The spinless Salpeter equation for a particle of mass 0.5 in a power-law potential

In the continuum in three dimensions (ħ = c = 1), H = √(p² + 0.25) + V(r), with V = r⁵. Bound the lowest level E for ℓ = 0, 1 and 3. Gaps are relative to the kinetic energy, without the rest mass.

Bounds are rounded outwards (lower ones down, upper ones up). Gaps and other percentages come from the printed numbers.

Two local substitutes for the root give lower bounds. One is Herbst's inequality, which in the sector ℓ is |p| ≥ C/r with C = 2Γ(ℓ/2 + 1)²/Γ(ℓ/2 + ½)². It's applied after √(p² + 0.25) ≥ s|p| + 0.5√(1 − s²) for any s in [0, 1]. The other uses that the square root is operator monotone: for any φ(r), 0.25 + p² ≥ M = 0.25 + φ′ + (2ℓ + 2)φ/r − φ², so H ≥ V + √M if M ≥ 0. From above, the root lies below each tangent (0.25 + p² + μ²)/(2μ), which gives a Schrödinger operator, and Ritz's method can take it exactly in momentum space. All bounds are proved in interval arithmetic. Brackets show the gap to the best bound on the other side.

For ℓ = 0, where the kinetic energy is about 1.56 (uncertified):
- With C = 2/π and s = 0.88, V + 0.88C/r ≥ 0.968, with its minimum at r ≈ 0.69, and the mass adds about 0.237, so E ≥ 1.20 (79%).
- φ = 2.3r/(1 + r²) gives M = 0.25 + 6.9/(1 + r²) − 9.89r²/(1 + r²)² and E ≥ 1.77 (43%), tightest at r ≈ 0.78.
- φ = 2.9r/(1 + r²) − 0.45r/(0.25 + r²) gives M = 0.25 − 1.35/(0.25 + r²) + 8.7/(1 + r²) + 0.6975r²/(0.25 + r²)² + 2.61r²/((1 + r²)(0.25 + r²)) − 14.21r²/(1 + r²)² and E ≥ 1.85 (38%), tightest at r ≈ 0 and 0.76.
- The best φ solves a Klein–Gordon problem: a validated node count shows 0.25 + p² ≥ max(2.12 − V, 0)², so E ≥ 2.12 (20%).
- The nonrelativistic tangent μ = 0.5 adds 0.5 to the level of p² + V, at most 4.090, so E ≤ 4.59 (158%).
- The tangent μ = 2.2 adds about 1.157 to the level of p²/4.4 + V, at most 1.420, so E ≤ 2.58 (29%).
- The radial function e^(−2.8r) has ⟨V⟩ = 140625/307328 ≈ 0.458 and ⟨p²⟩ = 7.84, so Jensen's inequality would put its kinetic term below 2.845. Its momentum density, ∝ p²/(p² + 7.84)⁴, gives about 2.448, so E ≤ 2.91 (51%).
- Polynomials of 4, 6 and 8 terms times e^(−8r) give E ≤ 2.5637, 2.4448 and 2.4396 (1.0 s).
So 2.12 ≤ E ≤ 2.4396, a gap of 20%. The last Ritz step gained 1.6% of that.

For ℓ = 1, where the kinetic energy is about 2.51 (uncertified):
- With C = π/2 and s = 0.97, V + 0.97C/r ≥ 2.228, with its minimum at r ≈ 0.82, and the mass adds about 0.1216, so E ≥ 2.34 (50%).
- φ = 5.8r e^(−r) gives M = 0.25 + 29e^(−r) − 5.8r e^(−r) − 33.64r²e^(−2r) and E ≥ 2.91 (27%), tightest at r ≈ 0.87.
- The best φ gives E ≥ 3.37 (9.0%).
- The nonrelativistic tangent μ = 0.5 adds 0.5 to the level of p² + V, at most 7.848, so E ≤ 8.35 (198%).
- The tangent μ = 3.1 adds about 1.590 to the level of p²/6.2 + V, at most 2.132, so E ≤ 3.73 (14%).
- The radial function r e^(−3.7r) has ⟨V⟩ ≈ 0.681 and ⟨p²⟩ = 13.69, so Jensen's inequality would put its kinetic term below 3.734. Its momentum density, ∝ p⁴/(p² + 13.69)⁶, gives about 3.395, so E ≤ 4.08 (28%).
- Polynomials of 4, 6 and 8 terms times r e^(−8r) give E ≤ 3.6216, 3.5991 and 3.5954 (1.2 s).
So 3.37 ≤ E ≤ 3.5954, a gap of 9.0%. The last Ritz step gained 1.6% of that.

For ℓ = 3, where the kinetic energy is about 4.27 (uncertified):
- With C = 9π/8 and s = 1, V + C/r ≥ 4.493, with its minimum at r ≈ 0.94, so E ≥ 4.49 (29%).
- φ = 4e^(−0.2r) gives M = 0.25 + 32e^(−0.2r)/r − 0.8e^(−0.2r) − 16e^(−0.4r) and E ≥ 4.83 (21%), tightest at r ≈ 0.94.
- φ = 4.2e^(−0.2r) − 45r e^(−5r) gives M = 0.25 + 33.6e^(−0.2r)/r − 0.84e^(−0.2r) − 17.64e^(−0.4r) − 405e^(−5r) + 225r e^(−5r) + 378r e^(−5.2r) − 2025r²e^(−10r) and E ≥ 4.95 (18%), tightest at r ≈ 0.93.
- The best φ gives E ≥ 5.615 (2.3%).
- The nonrelativistic tangent μ = 0.5 adds 0.5 to the level of p² + V, at most 17.0930, so E ≤ 17.593 (281%).
- The tangent μ = 4.9 adds about 2.4755 to the level of p²/9.8 + V, at most 3.3482, so E ≤ 5.824 (4.9%).
- The radial function r³ e^(−5.4r) has ⟨V⟩ = 2234375/2125764 ≈ 1.0511 and ⟨p²⟩ = 29.16, so Jensen's inequality would put its kinetic term below 5.4231. Its momentum density, ∝ p⁸/(p² + 29.16)¹⁰, gives about 5.1360, so E ≤ 6.188 (13%).
- Polynomials of 4, 6 and 8 terms times r³ e^(−10r) give E ≤ 5.7438, 5.7171 and 5.7123 (1.1 s).
So 5.615 ≤ E ≤ 5.7123, a gap of 2.3%. The last Ritz step gained 4.9% of that.

The step from ℓ = 0 to ℓ = 1 is therefore between 0.93 and 1.48.